A moment hierarchy for spins 1 on a 16-site fragment of the honeycomb lattice

All 16 sites have spin s = 1. H = Σ J Sᵢ·Sⱼ over 17 bonds:
J = 1 on 1–2, 2–3, 2–5, 4–5, 4–6, 5–7, 6–9, 7–8, 7–10, 8–11, 9–10, 10–12, 11–13, 12–13, 12–15, 14–15, 15–16
It has 4.3×10⁷ states and 8 site symmetries. Enclose its ground-state energy E₀.

Bounds are rounded outwards (lower ones down, upper ones up). Gaps and percentages come from the printed bounds.

Luttinger–Tisza. As a matrix, J + diag(μ) ⪰ 0 for μ = 1 on {1,3,14,16}, 3 on {2,5,7,10,12,15} and 2 on {4,6,8,9,11,13}. Then H + ½Σ μSᵢ² is a sum of squares, and E₀ ≥ −½Σ μ s(s+1) = −½(4×1×2 + 6×3×2 + 6×2×2) ≥ −34.000. With s² instead, unentangled states have ⟨H⟩ ≥ −17.000.

Or split H into solvable pieces and their symmetry images, and add up the minima. S(A) sums the spins on the sites A:
  S₂·S(1,3,5) ≥ −1×(3 + 1) = −4; likewise S₁₅·S(12,14,16)
  0.5 S₇·S(5,8,10) ≥ −0.5×1×(3 + 1) = −2; likewise S₁₀·S(7,9,12)
  0.5 S₄·S(5,6) ≥ −0.5×1×(2 + 1) = −1.5; likewise S₁₃·S(11,12)
  0.5 S₅·S(4,7) ≥ −0.5×1×(2 + 1) = −1.5; likewise S₁₂·S(10,13)
  0.5 S₆·S(4,9) ≥ −0.5×1×(2 + 1) = −1.5; likewise S₁₁·S(8,13)
  0.5 S₈·S(7,11) ≥ −0.5×1×(2 + 1) = −1.5; likewise S₉·S(6,10)
Pairs in several pieces get their full J: 2×0.5 = 1 on 4–5, 4–6, 5–7, 6–9, 7–8, 7–10 (and pairs equivalent by symmetry). So E₀ ≥ −2×4 − 2×2 − 2×1.5 − 2×1.5 − 2×1.5 − 2×1.5 = −24. Luttinger–Tisza's optimum would make S₂·S(1,3,5) ≈ −6.0, below its minimum.

Matrix-product states of spin 0 keeping 10, 30 and 100 multiplets (1 s) certify E₀ ≤ −22.294, −22.317 and −22.317. From below, minimize ⟨H⟩ over moments that obey ⟨O†O⟩ ≥ 0 for O in a growing span of operators, and two commutator conditions that any ground state meets. Quadratics are Sᵢ·Sⱼ, Sᵢ×Sⱼ and the symmetric traceless tensors SᵢᵃSⱼᵇ (also with i = j). Gaps are relative to the best trial energy, −22.317:
  the identity and the 16 spins, which is Luttinger–Tisza with the best μ (50 moments, <0.1 s): E₀ ≥ −34.000, gap 52%
  + quadratics on the 17 bonds (340 moments, 0.1 s): E₀ ≥ −23.112, gap 3.6%
  + quadratics on 41 pairs within distance 2 (1012 moments, 0.7 s): E₀ ≥ −22.655, gap 1.5%
  + quadratics on all 120 pairs (2363 moments, 7 s): E₀ ≥ −22.541, gap 1.0%
  + ⟨[H, Sᵢ·Sⱼ×Sₖ]⟩ = 0 (2363 moments, 9 s): E₀ ≥ −22.523, gap 0.92%
  + ⟨[O†, [H, O]]⟩ ≥ 0 (2363 moments, 17 s): E₀ ≥ −22.476, gap 0.71%
  + Sᵢ(Sⱼ·Sₖ) and Sᵢ·Sⱼ×Sₖ on connected sites (4309 moments, 37 s): E₀ ≥ −22.362, gap 0.20%
So −1.3977 ≤ E₀/16 ≤ −1.3948. Entanglement gains at least −17 + 22.317 = 5.317, and the enclosure's width, 0.045, is 0.85% of that.

The quadratics gain 11.459 in reaching −22.541. That bound falls to −23.250 (6% of the gain lost) without Sᵢ·Sⱼ, falls to −26.597 (35% of the gain lost) without Sᵢ×Sⱼ and falls to −22.556 (under 1% of the gain lost) without the tensors.

Uncertified mean ⟨Sᵢ·Sⱼ⟩ in the last relaxation (trial state in brackets), for 26 of the 120 pairs:
  distance 1: −1.408 (−1.409) on 4 pairs like 1–2, −1.052 (−1.053) on 2 pairs like 2–5, −1.351 (−1.343) on 2 pairs like 4–5, −1.413 (−1.411) on 2 pairs like 4–6, −1.204 (−1.202) on 2 pairs like 5–7, −1.449 (−1.442) on 2 pairs like 6–9, −1.303 (−1.297) on 2 pairs like 7–8
  distance 2: 1.000 (1.000) on 2 pairs like 1–3
  distance 3: −0.822 (−0.834) on 4 pairs like 1–4
  distance 4: 0.675 (0.690) on 4 pairs like 1–6
The pieces' gap of 7.5% arises as the trial state's unrounded correlations give S₂·S(1,3,5) ≈ −3.87 against −4, 0.5 S₇·S(5,8,10) ≈ −1.84 against −2, 0.5 S₄·S(5,6) ≈ −1.38 against −1.5, 0.5 S₅·S(4,7) ≈ −1.27 against −1.5, 0.5 S₆·S(4,9) ≈ −1.43 against −1.5 and 0.5 S₈·S(7,11) ≈ −1.37 against −1.5.

With ⟨H⟩ at most the trial energy, quadratics and commutators certify that in any ground state ⟨Sᵢ·Sⱼ⟩, averaged over the 2 pairs like 2–5, is in [−1.174, −0.862], out of [−2, 1]. Likewise S(S+1) ≤ 7, so the total spin is at most 2. As no loop is frustrated, Lieb–Mattis does better, and gives exactly 0.